A sum of squares for an Anderson impurity model on a square pyramid

The operator cᵢσ removes an electron of spin σ, with nᵢσ = c†ᵢσcᵢσ and nᵢ = nᵢ↑ + nᵢ↓. Summing over both spins, over all sites and over the bonds 1–2, 1–4, 1–5, 2–3, 2–5, 3–4, 3–5, 4–5, H = −Σ t(c†ᵢσcⱼσ + h.c.) + Σ U nᵢ↑nᵢ↓ + Σ ε nᵢ. There are N particles. Enclose the lowest eigenvalue E₀ for
  (a) t = 2 on 1–2, 1–4, 2–3, 3–4 and 1 elsewhere; U = 6 on site 5 and 0 elsewhere; ε = −3 on site 5 and 0 elsewhere; N = 4
  (b) t = −1; U = 6 on site 5 and 0 elsewhere; ε = −4 on site 5 and 0 elsewhere; N = 2

Bounds are rounded outwards (lower ones down, upper ones up). Unless stated otherwise, percentages come from the rounded numbers as printed.

(a) The aim is to write the energy as a constant plus squares A†A, whose means cannot be negative. H is unchanged by complex conjugation, ↑ ↔ ↓ and the site permutations (1 2 3 4) and (1 3). Average the ground state over the group that these generate, and write ≃ between operators that then have equal means. Then H ≃ −6n₅↑ − 32c†₁↑c₂↑ − 16c†₁↑c₅↑ + 6n₅↑n₅↓. Take
  A₁ = c₁↑ − c₂↑ + c₃↑ − c₄↑
    A₁†A₁ = n₁↑ + n₂↑ + n₃↑ + n₄↑ − (c†₁↑c₂↑ − c†₁↑c₃↑ + c†₁↑c₄↑ + c†₂↑c₃↑ − c†₂↑c₄↑ + c†₃↑c₄↑ + h.c.) ≃ 4n₁↑ − 8c†₁↑c₂↑ + 4c†₁↑c₃↑
  A₂ = c†₅↑ − n₅↓c†₅↑
    A₂†A₂ = 1 − n₅↑ − n₅↓ + n₅↑n₅↓ ≃ 1 − 2n₅↑ + n₅↑n₅↓
  A₃ = c†₁↑ + c†₂↑ + c†₃↑ + c†₄↑ + c†₅↑
    A₃†A₃ = 5 − n₁↑ − n₂↑ − n₃↑ − n₄↑ − n₅↑ − (c†₁↑c₂↑ + c†₁↑c₃↑ + c†₁↑c₄↑ + c†₁↑c₅↑ + c†₂↑c₃↑ + c†₂↑c₄↑ + c†₂↑c₅↑ + c†₃↑c₄↑ + c†₃↑c₅↑ + c†₄↑c₅↑ + h.c.) ≃ 5 − 4n₁↑ − n₅↑ − 8c†₁↑c₂↑ − 4c†₁↑c₃↑ − 8c†₁↑c₅↑
  A₄ = n₅↑n₅↓
    A₄² = n₅↑n₅↓
Let W = 2A₁†A₁ + 2A₂†A₂ + 2A₃†A₃ + 4A₄², and compare it with the energy term by term:
operator | coefficient in W | in H
c†₁↑c₂↑ | 2·(−8) + 2·(−8) = −32 | −32
c†₁↑c₅↑ | 2·(−8) = −16 | −16
n₅↑n₅↓ | 2 + 4 = 6 | 6
n₅↑ | 2·(−2) + 2·(−1) = −6 | −6
n₁↑ | 2·4 + 2·(−4) = 0 | 0
c†₁↑c₃↑ | 2·4 + 2·(−4) = 0 | 0
1 | 2 + 2·5 = 12 | 0
So H ≃ W − 12. As ⟨W⟩ ≥ 0, E₀ ≥ −12.

For an upper bound, take the product (unnormalized; a ket lists its sites' occupations 0, ↑, ↓ or 2, and its own creation operators stand in the order of those sites, ↑ before ↓):
  |20⟩ + |↑↓⟩ − |↓↑⟩ + |02⟩ on sites 1 and 2, with ⟨c†₁↑c₂↑⟩ = ⟨c†₁↓c₂↓⟩ = 1/2
  2|200⟩ + 2|↑↓0⟩ + 3|↑0↓⟩ − 2|↓↑0⟩ − 3|↓0↑⟩ + 2|020⟩ + 3|0↑↓⟩ − 3|0↓↑⟩ + 2|002⟩ on sites 3, 4 and 5, with ⟨c†₃↑c₄↑⟩ = ⟨c†₃↓c₄↓⟩ = 17/56, ⟨c†₃↑c₅↑⟩ = ⟨c†₃↓c₅↓⟩ = ⟨c†₄↑c₅↑⟩ = ⟨c†₄↓c₅↓⟩ = 9/28, ⟨n₅↑n₅↓⟩ = 1/14, ⟨n₅↑⟩ = ⟨n₅↓⟩ = 11/28
The blocks are created one after another. Between two of them, hopping has mean 0, and densities are independent. This gives −8·(1/2) − 8·(17/56) − 8·(9/28) = −9 from the hopping, 6·(1/14) = 3/7 from the interaction and −6·(11/28) = −33/14 from the site terms. So ⟨H⟩ = −153/14 ≤ −10.9285.

Hence −12 ≤ E₀ ≤ −10.9285, a gap of 12% of the energy that the trial state gains by hopping (9). Numerically (uncertified) E₀ ≈ −11.5311, so the upper bound has 56% of the slack. Of the unrounded lower bound's slack in the ground state, in shares rounded to add up, the squares in turn hold 0%, 0%, 44%, 56%.

(b) Average as before. Then H ≃ −8n₅↑ + 16c†₁↑c₂↑ + 16c†₁↑c₅↑ + 6n₅↑n₅↓. Take
  A₁ = 8c₁↑ + 8c₄↑ + 3c₅↑ + n₅↓c₅↑
    A₁†A₁ = 64n₁↑ + 64n₄↑ + 9n₅↑ + 7n₅↑n₅↓ + (64c†₁↑c₄↑ + 24c†₁↑c₅↑ + 24c†₄↑c₅↑ + 8n₅↓c†₁↑c₅↑ + 8n₅↓c†₄↑c₅↑ + h.c.) ≃ 128n₁↑ + 9n₅↑ + 128c†₁↑c₂↑ + 96c†₁↑c₅↑ + 7n₅↑n₅↓ + 32n₅↑c†₁↓c₅↓
  A₂ = 2c†₁↑c†₅↓ + 2c†₂↑c†₅↓ + c†₄↑c†₅↓ − 7c†₅↑c†₅↓ (a Q condition, as squares of pairs c†c† are called)
    A₂†A₂ = 58 − 4n₁↑ − 4n₂↑ − n₄↑ − 49n₅↑ − 58n₅↓ + 4n₁↑n₅↓ + 4n₂↑n₅↓ + n₄↑n₅↓ + 49n₅↑n₅↓ − (4c†₁↑c₂↑ + 2c†₁↑c₄↑ − 14c†₁↑c₅↑ + 2c†₂↑c₄↑ − 14c†₂↑c₅↑ − 7c†₄↑c₅↑ − 4n₅↓c†₁↑c₂↑ − 2n₅↓c†₁↑c₄↑ + 14n₅↓c†₁↑c₅↑ − 2n₅↓c†₂↑c₄↑ + 14n₅↓c†₂↑c₅↑ + 7n₅↓c†₄↑c₅↑ + h.c.) ≃ 58 − 9n₁↑ − 107n₅↑ − 12c†₁↑c₂↑ − 4c†₁↑c₃↑ + 70c†₁↑c₅↑ + 9n₁↑n₅↓ + 49n₅↑n₅↓ + 12n₅↑c†₁↓c₂↓ + 4n₅↑c†₁↓c₃↓ − 70n₅↑c†₁↓c₅↓
  A₃ = 2c†₅↑c₁↓ + c†₅↑c₃↓ + 2c†₅↑c₄↓ + c†₅↑c₅↓ (a G condition, as squares of one-body operators are called)
    A₃†A₃ = 4n₁↓ + n₃↓ + 4n₄↓ + n₅↓ − 4n₁↓n₅↑ − n₃↓n₅↑ − 4n₄↓n₅↑ − n₅↑n₅↓ + (2c†₁↓c₃↓ + 4c†₁↓c₄↓ + 2c†₁↓c₅↓ + 2c†₃↓c₄↓ + c†₃↓c₅↓ + 2c†₄↓c₅↓ − 2n₅↑c†₁↓c₃↓ − 4n₅↑c†₁↓c₄↓ − 2n₅↑c†₁↓c₅↓ − 2n₅↑c†₃↓c₄↓ − n₅↑c†₃↓c₅↓ − 2n₅↑c†₄↓c₅↓ + h.c.) ≃ 9n₁↑ + n₅↑ + 12c†₁↑c₂↑ + 4c†₁↑c₃↑ + 10c†₁↑c₅↑ − 9n₁↑n₅↓ − n₅↑n₅↓ − 12n₅↑c†₁↓c₂↓ − 4n₅↑c†₁↓c₃↓ − 10n₅↑c†₁↓c₅↓
  (Σn − 2) ≃ −2 + 8n₁↑ + 2n₅↑, whose mean is 0
Let W = 5A₁†A₁ + 2A₂†A₂ + 2A₃†A₃ − 80(Σn − 2):
operator | in W | in 40H
c†₁↑c₂↑ | 5·128 + 2·(−12) + 2·12 = 640 | 640
c†₁↑c₅↑ | 5·96 + 2·70 + 2·10 = 640 | 640
n₅↑n₅↓ | 5·7 + 2·49 + 2·(−1) = 131 | 240
n₅↑ | 5·9 + 2·(−107) + 2 − 80·2 = −327 | −320
n₁↑ | 5·128 + 2·(−9) + 2·9 − 80·8 = 0 | 0
n₅↑c†₁↓c₅↓ | 5·32 + 2·(−70) + 2·(−10) = 0 | 0
n₁↑n₅↓ | 2·9 + 2·(−9) = 0 | 0
n₅↑c†₁↓c₂↓ | 2·12 + 2·(−12) = 0 | 0
c†₁↑c₃↑ | 2·(−4) + 2·4 = 0 | 0
n₅↑c†₁↓c₃↓ | 2·4 + 2·(−4) = 0 | 0
1 | 2·58 − 80·(−2) = 276 | 0
So 40H ≃ W − 276 + 7n₅↑ + 109n₅↑n₅↓. As ⟨W⟩ ≥ 0 and products of n's have means in [0, 1] and the other terms in [−½, ½], E₀ ≥ −69/10 = −6.9.

For an upper bound, take the product:
  |0⟩ on site 1
  2|2000⟩ + 2|↑0↓0⟩ − 6|↑00↓⟩ − 2|↓0↑0⟩ + 6|↓00↑⟩ − 2|0200⟩ + 5|0↑0↓⟩ − 5|0↓0↑⟩ + 2|0020⟩ − 6|00↑↓⟩ + 6|00↓↑⟩ + 3|0002⟩ on sites 2, 3, 4 and 5, with ⟨c†₂↑c₃↑⟩ = ⟨c†₂↓c₃↓⟩ = ⟨c†₃↑c₄↑⟩ = ⟨c†₃↓c₄↓⟩ = −30/223, ⟨c†₂↑c₅↑⟩ = ⟨c†₂↓c₅↓⟩ = ⟨c†₄↑c₅↑⟩ = ⟨c†₄↓c₅↓⟩ = −42/223, ⟨c†₃↑c₅↑⟩ = ⟨c†₃↓c₅↓⟩ = 5/223, ⟨n₅↑n₅↓⟩ = 9/223, ⟨n₅↑⟩ = ⟨n₅↓⟩ = 106/223
This gives 8·(−30/223) + 8·(−42/223) + 4·(5/223) = −556/223 from the hopping, 6·(9/223) = 54/223 from the interaction and −8·(106/223) = −848/223 from the site terms. So ⟨H⟩ = −1350/223 ≤ −6.0538.

Hence −6.9 ≤ E₀ ≤ −6.0538, a gap of 34% of the energy that the trial state gains by hopping (2.493). Numerically E₀ ≈ −6.6056, so the upper bound has 65% of the slack. The squares hold 6%, 65%, 2%, and the leftover terms 27%, on average over the degenerate ground states.